Weighted cluster bounds for the t–Jz model on the comb at n = 7/8

Spin-½ electrons move on an infinite one-dimensional lattice with sites A and B in each cell, and the operators c are projected so that no site is doubly occupied. Each cell's bonds, with the far end's cell offset in brackets, are of two types:
  α (backbone): A–A(1), with t = 1, Jz = 0.2
  β (teeth): A–B, with t = 0.7, Jz = 0.1
Coordination numbers are 3 for A, and 1 for B.

  H = Σ_bonds [−t T_ij + Jz(Sᶻ_i Sᶻ_j − (1/4) n_i n_j)],

with T_ij = Σ_σ (c†_iσ c_jσ + h.c.), n_i = n_i↑ + n_i↓ and S_i the spin at i. There are n = 7/8 electrons per site, or 7/4 per cell, with any magnetization, and e is the ground-state energy per site. How well do clusters of 2 to 10 sites bound e from below?

Bounds are rounded outwards (lower ones down, upper ones up), and levels are rounded down unless marked “about”. Unless stated otherwise, gaps and percentages come from the printed numbers.

Single bonds. Sharing each site's terms equally among its bonds writes H − μ Σ n_i, with μ = 2.6, as a sum of two-site operators h.
  α, 1 per cell (1 = A, 2 = A): h = −T_12 + 0.2 Sᶻ_1 Sᶻ_2 − 0.05 n_1 n_2 − (13/15)(n_1 + n_2). With N = 0 to 2 electrons the lowest levels are 0, −28/15 and −11/6.
  β, 1 per cell (1 = A, 2 = B): h = −0.7 T_12 + 0.1 Sᶻ_1 Sᶻ_2 − 0.025 n_1 n_2 − (13/15) n_1 − 2.6 n_2. The levels are 0, −26/15 − (1/30)√1117 ≥ −2.8474 and −211/60.
A cell has ⟨Σ n_i⟩ = 1.75, so e ≥ [−1.8667 − 3.5167 + 2.6 × 1.75]/2 = −0.4167.

Upper bounds come from trial states. Uncorrelated sites, filled at random, have energy about −0.02871. A Fermi sea with one fixed spin direction on each site (a net spin of 0.44 per site) gives e ≤ −0.27874. Matrix-product states of bond dimension 16 and 40 give e ≤ −0.28960 and −0.29669. A gap is the distance from a lower bound to −0.29669, relative to the energy −0.02871 + 0.29669 = 0.26798 gained over the uncorrelated sites.

Anderson's clusters. Averaging a ground state over the lattice's symmetries keeps its energy and gives equivalent terms equal means. So if a cluster operator h has the same total coefficient, for each type of term, as one cell of H − μ Σ n_i, then 2e − 1.75μ = ⟨h⟩, which is at least the lowest level λ of h over all sectors of particle number and Sᶻ. Each bound has its own best μ, and a cluster's means refer to a mixture of the lowest states of h with the right density. The table gives the lower bound on e when each total is shared equally, and when the shares are optimized. Sites are named by position, so B1 is site B of cell 1.
row | sites | shape | bonds | largest sector | equal weights | optimized | gap | seconds
(a) | A0 B0 A1 | path | 1α 1β | 6 | −0.32478 | −0.32378 | 10% | <0.1
(b) | A0 A1 B1 A2 | star | 2α 1β | 12 | −0.34078 | −0.31781 | 7.9% | 0.1
(c) | A0 A1 B1 A2 A3 | tree | 3α 1β | 30 | −0.34681 | −0.31688 | 7.5% | 0.2
(d) | A0 B0 A1 B1 A2 | tree | 2α 2β | 30 | −0.33493 | −0.31753 | 7.8% | 0.2
(e) | A0 A1 A2 B2 A3 A4 | tree | 4α 1β | 90 | −0.34863 | −0.30945 | 4.8% | 0.3
(f) | A0 A1 B1 A2 B2 A3 | tree | 3α 2β | 90 | −0.34333 | −0.31688 | 7.5% | 0.2
(g) | A0 A1 A2 B2 A3 A4 A5 | tree | 5α 1β | 210 | −0.34252 | −0.30619 | 3.5% | 1
(h) | A0 B0 A1 B1 A2 B2 A3 | tree | 3α 3β | 210 | −0.33808 | −0.31593 | 7.2% | 1
(i) | A0 A1 A2 A3 B3 A4 A5 A6 | tree | 6α 1β | 560 | −0.33929 | −0.30521 | 3.2% | 2
(j) | A0 A1 B1 A2 B2 A3 B3 A4 | tree | 4α 3β | 560 | −0.32640 | −0.30628 | 3.6% | 2
(k) | A0 A1 A2 A3 B3 A4 A5 A6 A7 | tree | 7α 1β | 1680 | −0.33975 | −0.30517 | 3.2% | 21
(l) | A0 B0 A1 B1 A2 B2 A3 B3 A4 | tree | 4α 4β | 1680 | −0.32100 | −0.30551 | 3.3% | 11
(m) | A0 A1 A2 A3 A4 B4 A5 A6 A7 A8 | tree | 8α 1β | 4200 | −0.34036 | −0.30515 | 3.2% | 29
(n) | A0 A1 B1 A2 B2 A3 B3 A4 B4 A5 | tree | 5α 4β | 4200 | −0.31888 | −0.30325 | 2.4% | 19
With equal weights (b), (c), (d), (e), (f), (g), (h), (i), (j), (k) and (m) each lose to some smaller cluster. Optimized, (b) with 4 sites beats every equal-weight row.

Number the sites as listed, from 1. Row (a) has bonds α 13, β 12. Its optimized weights, at μ = 1.99, round to
  h = −T_13 − 0.7 T_12 + 0.2 Sᶻ_1 Sᶻ_3 + 0.1 Sᶻ_1 Sᶻ_2 − 0.05 n_1 n_3 − 0.025 n_1 n_2 − 1.09 n_1 − 0.9 n_3 − 1.99 n_2.
With 0, 1, 2, … electrons the lowest levels are about 0.00, −2.56, −4.130, −4.130. The proved minimum gives e ≥ [−4.13010 + 1.99 × 1.75]/2 = −0.32380. A separate certificate, not shown, has less rounded coefficients, and its own minimum over all particle numbers gives −0.32378.

Row (c) has bonds α 12 24 45, β 23. Its optimized weights, at μ = 1.935, round to
  h = −0.337 T_12 − 0.28 T_24 − 0.383 T_45 − 0.7 T_23 + 0.2 Sᶻ_1 Sᶻ_2 + 0.1 Sᶻ_2 Sᶻ_3 + 0.017 n_1 n_2 − 0.13 n_2 n_4 + 0.063 n_4 n_5 − 0.025 n_2 n_3 − 0.253 n_1 − 0.639 n_2 − 0.597 n_4 − 0.446 n_5 − 1.935 n_3.
The levels are about 0.00, −2.26, −3.26, −3.89, −4.020, −4.020. The proved minimum gives e ≥ [−4.02026 + 1.935 × 1.75]/2 ≥ −0.31701. A separate certificate with less rounded coefficients gives −0.31688.

Row (e) has bonds α 12 23 35 56, β 34. Its optimized weights, at μ = 1.56, round to
  h = −0.35(T_12 + T_56)/2 − 0.65(T_23 + T_35)/2 − 0.7 T_34 − 0.02(Sᶻ_1 Sᶻ_2 + Sᶻ_5 Sᶻ_6)/2 + 0.22(Sᶻ_2 Sᶻ_3 + Sᶻ_3 Sᶻ_5)/2 + 0.1 Sᶻ_3 Sᶻ_4 + 0.01(n_1 n_2 + n_5 n_6)/2 − 0.06(n_2 n_3 + n_3 n_5)/2 − 0.025 n_3 n_4 − 0.21(n_1 + n_6)/2 − 0.68(n_2 + n_5)/2 − 0.67 n_3 − 1.56 n_4.
The levels are about 0.00, −1.98, −2.73, −3.17, −3.349, −3.349, −3.28. The proved minimum gives e ≥ [−3.34907 + 1.56 × 1.75]/2 ≥ −0.30954. A separate certificate with less rounded coefficients gives −0.30945.

Row (i) has bonds α 12 23 34 46 67 78, β 45. In its certificate, at μ = 1.66, h is the sum over rows of the coefficient times the average of the operators.
operators | equal share | mean at equal shares (uncertified) | optimized coefficient, rounded
T_ij on α bonds, total −1:
  T_12, T_78 | 1/3 | 0.09 | −0.14
  T_23, T_67 | 1/3 | 0.19 | −0.32
  T_34, T_46 | 1/3 | 0.55 | −0.54
Sᶻ_i Sᶻ_j on α bonds, total 0.2:
  Sᶻ_1 Sᶻ_2, Sᶻ_7 Sᶻ_8 | 1/3 | −0.22 | 0.01
  Sᶻ_2 Sᶻ_3, Sᶻ_6 Sᶻ_7 | 1/3 | −0.19 | −0.01
  Sᶻ_3 Sᶻ_4, Sᶻ_4 Sᶻ_6 | 1/3 | −0.0003 | 0.2
n_i n_j on α bonds, total −0.05:
  n_1 n_2, n_7 n_8 | 1/3 | 0.90 | −0.07
  n_2 n_3, n_6 n_7 | 1/3 | 0.77 | 0.03
  n_3 n_4, n_4 n_6 | 1/3 | 0.29 | −0.01
n_i on A, total −1.66:
  n_1, n_8 | 2/7 | 0.97 | −0.04
  n_2, n_7 | 2/7 | 0.93 | −0.33
  n_3, n_6 | 2/7 | 0.84 | −0.67
  n_4 | 1/7 | 0.44 | −0.62
The terms that leave no choice add −0.7 T_45 + 0.1 Sᶻ_4 Sᶻ_5 − 0.025 n_4 n_5 − 1.66 n_5.
The levels are about 0.00, −2.03, −2.72, −3.15, −3.37, −3.468, −3.516, −3.515, −3.475. The proved minimum gives e ≥ [−3.51605 + 1.66 × 1.75]/2 ≥ −0.30553. A separate certificate with less rounded coefficients gives −0.30521. Equal weights let ⟨n_1 n_2⟩ exceed ⟨n_3 n_4⟩ by 0.61, and the optimum brings both to about 0.57.

Reweighting (i) gains 0.03408, or 80% of its gap at equal weights. By the unrounded bounds of separate runs, reweighting only n_i gives 90% of that gain, only n_i n_j gives 68%, only T_ij gives 59% and only Sᶻ_i Sᶻ_j gives 32%. Reweighting all but n_i gives 79%, all but n_i n_j gives over 99%, all but T_ij gives 95% and all but Sᶻ_i Sᶻ_j gives 97%.

The gap 0.00852 of (i) splits among the terms of H by the difference of their uncertified means:
term | coefficient per site | mean in the bound | in the best trial state | part of the gap
T_ij on α bonds | −0.5 | 0.4071 | 0.3973 | 0.0049
T_ij on β bonds | −0.35 | 0.1684 | 0.1604 | 0.0028
Sᶻ_i Sᶻ_j on α bonds | 0.1 | −0.1347 | −0.1286 | 0.0006
n_i n_j on α bonds | −0.025 | 0.5704 | 0.5679 | 0.0001
Sᶻ_i Sᶻ_j on β bonds | 0.05 | −0.1125 | −0.1096 | 0.0001
n_i n_j on β bonds | −0.0125 | 0.7500 | 0.7502 | −0.000003

Result: −0.30325 ≤ e ≤ −0.29669, a gap of 2.4%. The lower bound comes from row (n), by a separate certificate that is not shown. The best mean-field energy found, −0.27874, is too high by 0.01795 to 0.02451.